Two qubits with ZZ coupling, and two modes with transverse coupling

With Pauli matrices X, Y, Z and untruncated oscillators a and b, in units of a's quantum,
H = 0.5(Z₁ + Z₂) − 0.5Z₁Z₂ + a†a + b†b + 0.3(X₁ + X₂)(a + a†) + (0.4X₁ + 0.2X₂)(b + b†).
Bound the ground energy E from below, by sums of squares and by constraints on the ground state's moments.

Bounds are rounded outwards (lower ones down, upper ones up). Gaps and percentages come from the printed numbers, unless stated otherwise.

H is real and commutes with Z₁Z₂(−1)^(a†a + b†b). A Ritz state with up to 8 quanta gives E ≤ −1.65731085, which is S ≈ 0.157 below the uncoupled level at −1.500. Dropping the squares A†A with A = 0.3(X₁ + X₂) + a and A†A with A = 0.4X₁ + 0.2X₂ + b leaves −0.38 + 0.5(Z₁ + Z₂) − 0.34X₁X₂ − 0.5Z₁Z₂, so E ≥ −1.9363, a gap of 1.8 S.

Any other squares A†A may be dropped too, if what remains acts on the qubits alone. Letting A combine a, a†, b, b† and qubit operators of the same symmetry gives −1.6627, closing 98% of that gap. Further terms in A, the best pair first, with the runners-up in brackets:
Z₁b and Z₁b†: −1.6595, 99% closed (in their place, the pair with Z₁Z₂b would reach about −1.6598 and that with Z₁Z₂a −1.6605).
Z₁a and Z₁a†: −1.65790, 99.8% closed (in their place, the pair with Z₁Z₂a would reach about −1.65820 and that with Z₂a −1.65841).

Pruned and rounded, such a certificate is H = R + Σ Qᵢⱼvᵢ†vⱼ, with Q positive semidefinite and given by its lower triangle:
v = (X₁, iY₁, X₂, iY₂, Z₁X₂, a, a†, b, b†, Z₁b),
Q = [0.359; −0.313, 0.312; 0.253, −0.231, 0.195; −0.248, 0.246, −0.183, 0.197; 0.005, −0.007, 0.004, −0.005, 0.001; 0.196, −0.117, 0.222, −0.093, −0.003, 0.95; 0.104, −0.117, 0.078, −0.093, 0.003, 0, 0.05; 0.293, −0.121, 0.12, −0.096, −0.003, −0.051, 0, 0.946; 0.107, −0.121, 0.08, −0.096, 0.003, 0, 0.051, 0, 0.053; 0, 0, 0, 0, 0, 0, 0, 0, 0, 0.001].
Expanding reproduces H's terms with oscillators, for example:
X₁a: 0.196 + 0.104 = 0.3
X₂a: 0.222 + 0.078 = 0.3
X₁b: 0.293 + 0.107 = 0.4
X₂b: 0.12 + 0.08 = 0.2
a†a: 0.95 + 0.05 = 1
b†b: 0.946 + 0.053 + 0.001 = 1
iY₁a: 0.117 − 0.117 = 0
iY₂a: 0.093 − 0.093 = 0
iY₁b: 0.121 − 0.121 = 0
iY₂b: 0.096 − 0.096 = 0
What remains is R = −1.167 − 0.134(Z₁ − Z₂) − 0.492(X₁X₂ + Y₁Y₂) − 0.51Z₁Z₂, whose lowest eigenvalue gives E ≥ −1.677. This short version closes 93% of the first gap.

Allowing every A that is linear in the oscillators is the same as minimizing ⟨H⟩ over moments of degree 2 with all ⟨A†A⟩ ≥ 0, and gives −1.657325. An eigenstate also has ⟨[H, O]⟩ = 0, which that optimum violates. Of the most violated cases, these four gain most, with shares from unrounded bounds:
[H, Z₁X₂a] = −0.3Z₁ − 0.3iY₁X₂ − iY₂a − Z₁X₂a + iZ₁Y₂a − 0.6i(Y₁X₂a² + Y₁X₂a†a) − 0.8i(Y₁X₂ab + Y₁X₂b†a) has the mean 4.7e-4. Imposed alone, it closes under 1% of what is left.
[H, iY₂a] = −0.3Z₂ − 0.3iX₁Y₂ + X₂a − iY₂a − Z₁X₂a − 0.6(Z₂a² + Z₂a†a) − 0.4(Z₂ab + Z₂b†a) has the mean 4.7e-4. Imposed alone, it closes under 1% of what is left.
[H, X₁Z₂a] = −0.3Z₂ − 0.3iX₁Y₂ − iY₁a − X₁Z₂a + iY₁Z₂a − 0.6i(X₁Y₂a² + X₁Y₂a†a) − 0.4i(X₁Y₂ab + X₁Y₂b†a) has the mean −3.8e-4. Imposed alone, it closes under 1% of what is left.
[H, iY₁a] = −0.3Z₁ − 0.3iY₁X₂ + X₁a − iY₁a − X₁Z₂a − 0.6(Z₁a² + Z₁a†a) − 0.8(Z₁ab + Z₁b†a) has the mean −3.9e-4. Imposed alone, it closes under 1% of what is left.
A ground state has ⟨O†[H, O]⟩ ≥ 0 as well, since O cannot lower its energy. The cases that limit the fourth moments are
O = a²: ⟨0.6(X₁a†²a + X₂a†²a) + 2a†²a²⟩ ≤ 0.
O = ab: ⟨0.4X₁a†b†a + 0.2X₂a†b†a + 0.3(X₁a†b†b + X₂a†b†b) + 2a†b†ab⟩ ≤ 0.
O = b²: ⟨0.8X₁b†²b + 0.4X₂b†²b + 2b†²b²⟩ ≤ 0.

In the table O runs over the products whose commutator fits the degree, and ⟨Oᵢ†[H, Oⱼ]⟩ is a positive matrix.
constraints | moments | lower bound | gap/S | time
degree 2: squares | 65 | −1.657325 | 9.0e-5 | 20 ms
and [H, O] | 65 | −1.6573166 | 3.7e-5 | 20 ms
and O†[H, O] | 65 | −1.6573166 | 3.7e-5 | 60 ms
degree 4: squares alone | 291 | −1.657325 | 9.0e-5 | 0.1 s
and O†[H, O] for O = a², ab, b² | 291 | −1.65731164 | 5.0e-6 | 0.1 s
and [H, O] | 291 | −1.65731132 | 3.0e-6 | 0.2 s
and O†[H, O] | 291 | −1.65731088* | 1.9e-7 | 0.8 s
*Proved, but the solver was too inaccurate to tell whether these constraints give more.
Squares of degree 4 alone gain nothing, as their quartic terms cannot cancel. The solver's residuals are bounded with the ground state's ‖aᵏψ‖ ≤ 0.6ᵏ and ‖bᵏψ‖ ≤ 0.6ᵏ, which follow from taking those powers for O. Maximizing ⟨H⟩ under the last row's constraints gives E ≤ −1.6573108 with no trial state.

With ⟨H⟩ held below the Ritz bound, the sixth row encloses these moments of the equal mixture of ground states:
moment | first row's optimum (uncertified) | proved
⟨Z₁⟩ | −0.908 | [−0.9081, −0.9080]
⟨Z₂⟩ | −0.938 | [−0.9385, −0.9383]
⟨Z₁Z₂⟩ | 0.877 | [0.8768, 0.8769]
⟨X₁a⟩ | −0.162 | [−0.1622, −0.1621]
⟨X₂a⟩ | −0.157 | [−0.1573, −0.1572]
⟨X₁b⟩ | −0.189 | [−0.1888, −0.1887]
⟨X₂b⟩ | −0.132 | [−0.1323, −0.1322]
⟨a²⟩ | 0.096 | [0.0958, 0.0959]
⟨a†a⟩ | 0.049 | [0.0485, 0.0486]